A stack of three layers of electrons

Fermions with the Coulomb interaction fill parallel planes, each with density 1/(πr_s²) and a neutralizing background in that plane, with no tunnelling. In Hartree units, we bound the ground-state energy per particle, ε, for d = 20, 50 and 80.

Layer | Height z | Charge | r_s | Flavours | Principal masses
1 | 0 | −1 | 40 | 2 | 1
2 | d | −1 | 40 | 4 | 2, 18
3 | 2d | −1 | 60 | 4 | 1

Bounds on ε are rounded outwards (lower ones down, upper ones up). Gaps and the trial's gain come from the printed numbers.

A layer with ν flavours has kinetic energy at least t = 1/(ν m r_s²), and its Fermi sea has the exchange energy −8/(3π√ν r_s), with m the masses' geometric mean and exchange reduced by the ellipse. From above, each layer is independently a sea, a polarized sea or a crystal (a polarized determinant of Gaussians on a triangular lattice). Let x be its share of the particles.

Layer | Share x | t | Exchange | Best state | Kinetic | Potential
1 | 9/22 | 0.000312 | −0.0150 | crystal | 0.00205 | −0.02602
2 | 9/22 | 0.0000260 | −0.00986 | crystal | 0.000910 | −0.02666
3 | 4/22 | 0.0000694 | −0.00707 | crystal | 0.00106 | −0.01751
So Σxt = 0.00015 and ε ≤ −0.0233.

From below (Onsager, Lieb–Narnhofer), smear each charge of layer i, and its background, over a ball of radius Rᵢ, and let zᵢⱼ be the layers' distances. By Newton's theorem that can only lower repulsion. The smeared energy is positive, once the self-energies 3x/(5R) are added. A sheet's potential is −2πn|z|, so unsmearing the backgrounds costs xᵢ⟨|zᵢⱼ + h − h′| − zᵢⱼ⟩/r_s,j² for each ordered pair of layers, h and h′ being heights in their balls. Within a layer that's 18xR/(35r_s²). For hollow shells 3/5 and 18/35 become 1/2 and 2/3.

d = 20 | 1 | 2 | 3
R | 33 | 31 | 37
R/r_s | 0.83 | 0.78 | 0.62
self-energy | 0.00744 | 0.00792 | 0.00295
own background | 0.00434 | 0.00408 | 0.00096
The overlap 1–2 (33 + 31 > 20) costs 0.00177, 2–3 (31 + 37 > 20) costs 0.00095 and 1–3 (33 + 37 > 40) costs 0.00010. So ε ≥ 0.00015 − 0.01831 − 0.00938 − 0.00282, which certifies −0.0304.

d = 50 | 1 | 2 | 3
R | 41 | 39 | 53
R/r_s | 1.0 | 0.98 | 0.88
self-energy | 0.00599 | 0.00629 | 0.00206
own background | 0.00539 | 0.00513 | 0.00138
The overlap 2–3 (39 + 53 > 50) costs 0.00018 and 1–2 (41 + 39 > 50) costs 0.00014. So ε ≥ 0.00015 − 0.01434 − 0.01190 − 0.00032, which certifies −0.0265.

d = 80 | 1 | 2 | 3
R | 43 | 43 | 63
R/r_s | 1.1 | 1.1 | 1.1
self-energy | 0.00571 | 0.00571 | 0.00173
own background | 0.00565 | 0.00565 | 0.00164
The overlap 2–3 (43 + 63 > 80) costs 0.00001. The remaining overlap 1–2 costs less than 0.00001. So ε ≥ 0.00015 − 0.01315 − 0.01294 − 0.00002, which certifies −0.0260.

ε ≥ | d = 20 | d = 50 | d = 80
equal shells | −0.0319 (R = 26) | −0.0276 (R = 33) | −0.0273 (R = 37)
unequal shells | −0.0318 | −0.0275 | −0.0270
unequal balls | −0.0304 | −0.0265 | −0.0260
best gap/0.0235, the trial's gain over Σxt | 30% | 14% | 11%